Pairing of 52 active electrons in Hückel levels of a truncated icosahedron: quasi-spin bounds

Above a frozen core, the model keeps six levels (g_g+h_g, h_u, t_1u, t_1g, h_g, t_2u) at ε = 0, 0.38, 1.14, 1.38, 2.3, 2.44 (in model units), with room for Ω = 9, 5, 3, 3, 5, 3 time-reversed pairs. All 52 electrons are paired (seniority 0). With p_j pairs in level j, and S₊ = Σ S_j₊ creating a pair in any state,
H = 0.76 p₂ + 2.28 p₃ + 2.76 p₄ + 4.6 p₅ + 4.88 p₆ − G S₊S₋, G = 0.15.
Bound the lowest energy E in this sector.

Bounds are rounded outwards (lower ones down, upper ones up), and the terms that go into them to the safe side. Gaps come from the printed numbers, unless stated otherwise.

The levels are quasi-spins 9/2, 5/2, 3/2, 3/2, 5/2, 3/2, with S_j₊S_j₋ = p_j(Ω_j − p_j + 1). The Fermi sea p = (9, 5, 3, 3, 5, 1) gives E ≤ 46.8 − 0.15·(9·1 + 5·1 + 3·1 + 3·1 + 5·1 + 1·3) = 42.6. The total quasi-spin is ≤ 14, so its Casimir gives S₊S₋ ≤ 26·3 = 78 and E ≥ 46.8 − 0.15·78 = 35.1. The state φ that attains 78 fills each level to 13/14, and has energy (13/14)·56.56 − 11.7 ≤ 40.82.

Schur complement. The state φ draws 26 of 28 places without replacement, so its energy variance is (26·2/27)·[218.5792/28 − (56.56/28)²] ≤ 7.176. Orthogonal to φ the quasi-spin is ≤ 13, so S₊S₋ ≤ 25·2 and H ≥ 46.8 − 0.15·50 = 39.3. The lower root of (40.82 − E)(39.3 − E) = 7.176 gives E ≥ 37.27.

Cauchy–Schwarz. Here the hole ordering S₊S₋ = S₋S₊ + 24 does better. With weights w = 0.189, 0.118, 0.093, 0.103, 0.297, 0.2 of sum 1, S₋S₊ ≤ Σ S_j₋S_j₊/w_j, so H ≥ Σ f_j(p_j) − 3.6 with convex f_j:
f₁ = −(0.15/0.189)(p + 1)(9 − p), increments −5.56, −3.97, −2.38, −0.79, …, 7.14
f₂ = 0.76 p − (0.15/0.118)(p + 1)(5 − p), increments −3.05, −0.51, 2.03, 4.57, 7.12
f₃ = 2.28 p − (0.15/0.093)(p + 1)(3 − p), increments 0.67, 3.89, 7.12
f₄ = 2.76 p − (0.15/0.103)(p + 1)(3 − p), increments 1.30, 4.22, 7.13
f₅ = 4.6 p − (0.15/0.297)(p + 1)(5 − p), increments 3.08, 4.09, 5.11, 6.12, 7.13
f₆ = 4.88 p − (0.15/0.2)(p + 1)(3 − p), increments 4.13, 5.63, 7.13
The 26 smallest increments end at 7.13 (next: 7.13) and give p = (8, 5, 3, 3, 5, 2), so E ≥ −7.143 + 3.8 + 6.84 + 8.28 + 23 + 7.51 − 3.6 ≥ 38.687.

Hole pairs as bosons. The full levels have Σ 2ε_jΩ_j = 56.56, and S₊S₋ = S₋S₊ + 24. Since Ω_j − p_j ≥ S_j₋S_j₊/Ω_j, Cauchy–Schwarz shows that each of the 2 missing pairs takes away at most z, for any z > 4.88 with G Σ Ω_j/(z − 2ε_j) ≤ 1. At z = 7.128 that sum is 0.15·(9/7.128 + 5/6.368 + 3/4.848 + 3/4.368 + 5/2.528 + 3/2.248) < 1, so E ≥ 56.56 − 3.6 − 2·7.128 ≥ 38.704.

Barta. No off-diagonal element of H is positive, so E is at least the least local energy Hψ/ψ of any ψ > 0. With the amplitude Π x_j^p_j on each placement of the 26 pairs, Hψ/ψ = Σ 2ε_j p_j − G[26 + (Σ p_j/x_j)(Σ (Ω_j − p_j) x_j)]. For x = 1, 0.8934, 0.6801, 0.6128, 0.3546, 0.3153, the five lowest of the 21 fillings p and the highest are
(9, 3, 3, 3, 5, 3): 55.04 − 0.15·(26 + 45.2798·1.7868) ≥ 39.004
(9, 5, 3, 1, 5, 3): 51.04 − 0.15·(26 + 44.2548·1.2256) ≥ 39.004
(7, 5, 3, 3, 5, 3): 56.56 − 0.15·(26 + 45.5185·2) ≥ 39.004
(9, 5, 1, 3, 5, 3): 52 − 0.15·(26 + 44.5777·1.3602) ≥ 39.004
(9, 5, 3, 3, 3, 3): 47.36 − 0.15·(26 + 41.8783·0.7092) ≥ 39.004
(8, 5, 3, 3, 5, 2): 51.68 − 0.15·(26 + 43.3469·1.3153) ≥ 39.227
So E ≥ 39.004.

The projected BCS state (S₁₊ + 0.89 S₂₊ + 0.67 S₃₊ + 0.6 S₄₊ + 0.35 S₅₊ + 0.31 S₆₊)²⁶|0⟩/26! has a squared norm of about 1.57×10⁻⁷, the t²⁶ coefficient of (1 + t)⁹ (1 + 0.7921 t)⁵ (1 + 0.4489 t)³ (1 + 0.36 t)³ (1 + 0.1225 t)⁵ (1 + 0.0961 t)³. It has ⟨p⟩ ≈ 8.81, 4.87, 2.86, 2.83, 4.21, 2.41 and, from unrounded values, Σ 2ε_j⟨p_j⟩ ≤ 49.18749 and ⟨S₊S₋⟩ ≥ 67.50316, so E ≤ 49.18749 − 0.15·67.50316 ≤ 39.0621. Barta's least and greatest local energies Hψ/ψ for a converged ψ > 0 (21 components, 20 ms) give 39.0614 ≤ E ≤ 39.0615, with ⟨p⟩ ≈ 8.81, 4.87, 2.86, 2.83, 4.20, 2.41. That upper bound is a gain of 3.5385 on the sea, of which this projected state misses 0.017%.

The column G = 0.15 gives the gap from each lower bound above to 39.0615, as a share of that gain. The other two use their own gains, and retuned, unrounded bounds.
method | G = 0.0375 | G = 0.15 | G = 0.6 | time
Casimir | 658% | 112% | 21% | <1 ms
Schur | 727% | 51% | 0.70% | <1 ms
Cauchy–Schwarz | 25% | 11% | 4.9% | 50 ms
bosons | 41% | 10% | 4.9% | 0.1 s
Barta | 11% | 1.6% | 0.073% | 20 ms